Thermal correlation of the spin-½ XY ferromagnet on the comb at T = 5

The infinite comb has sites A and B in each cell (x). With a bare letter meaning cell 0, the bonds of type 1 are the translates of A–A(1); those of type 2 are the translates of A–B. Each site has Pauli matrices X, Y, Z, and H is the sum of −XᵢXⱼ − YᵢYⱼ over bonds of type 1 and −2 XᵢXⱼ − 2 YᵢYⱼ over bonds of type 2. Bound ⟨X₁X₂⟩, where spin 1 is on A and spin 2 is on B, in any equilibrium state at temperature T = 5 that has all of H's symmetries.

Bounds are rounded outwards (lower ones down, upper ones up), unless marked "about". Gaps come from the printed numbers.

In equilibrium no local operator a can lower the free energy, which gives the energy–entropy balance ⟨a†[H,a]⟩/T ≥ ⟨a†a⟩ ln(⟨a†a⟩/⟨aa†⟩). The right side is convex, and so at least its tangent (1 + t)⟨a†a⟩ − c⟨aa†⟩ whenever c ≥ eᵗ.

Number the nearby sites 3 = A(1), 4 = A(−1). Then [H, X₁] = 2iZ₁Y₃ + 2iZ₁Y₄ + 4iZ₁Y₂ and [H, Z₁] = 2iY₁X₃ + 2iY₁X₄ − 2iX₁Y₃ − 2iX₁Y₄ + 4iY₁X₂ − 4iX₁Y₂, and so on. Symmetry, with complex conjugation, reduces the averages needed below to m₁ = ⟨X₁X₂⟩ and m₂ = ⟨X₁X₃⟩. Each inequality is scaled to whole numbers.

For a lower bound:
a = X₂ − iY₁Z₂ has ⟨a†a⟩ = 2 − 2m₁, ⟨aa†⟩ = 2 + 2m₁ and ⟨a†[H,a]⟩ = −8 + 8m₁ + 4m₂, and with t = −1/4, c = 11/14 gives −107 + 327m₁ + 56m₂ ≥ 0.
As no m exceeds 1 in size, m₁ ≥ 17/109, about 0.156.

For an upper bound:
a = X₂ + iY₁Z₂ has ⟨a†a⟩ = 2 + 2m₁, ⟨aa†⟩ = 2 − 2m₁ and ⟨a†[H,a]⟩ = 8 + 8m₁ + 4m₂, and with t = 1, c = 11/4 gives 31 − 79m₁ + 8m₂ ≥ 0.
As no m exceeds 1 in size, m₁ ≤ 39/79, about 0.494.

Imposing this for every a on k connected sites, at 12 equally spaced t up to ±1.375, with stationarity and positive density matrices on k + 1 sites, is a semidefinite program. Gaps are relative to a 14-site cluster's uncertified 0.37.
k | shapes of k sites | unknown averages | m₁ ≥ | m₁ ≤ | gap | time
1 | 2 | 4 | −0.005 | 1.000 | 272% | 0.2 s
2 | 2 | 8 | 0.290 | 0.432 | 38% | 0.1 s
3 | 2 | 51 | 0.313 | 0.401 | 24% | 0.8 s

At k = 3, the range is [−0.969, 0.969] without the balance inequalities, [0.307, 0.929] with only the negative t, [0.240, 0.401] with only the positive t, and [0.311, 0.411] with four t up to ±1.125. Leaving out stationarity gives [0.310, 0.402]. At other temperatures, with the t spaced to suit, it is [0.096, 0.102] at T = 20, [0.183, 0.205] at T = 10, [0.451, 0.693] at T = 5/2 and [0.583, 0.928] at T = 5/4.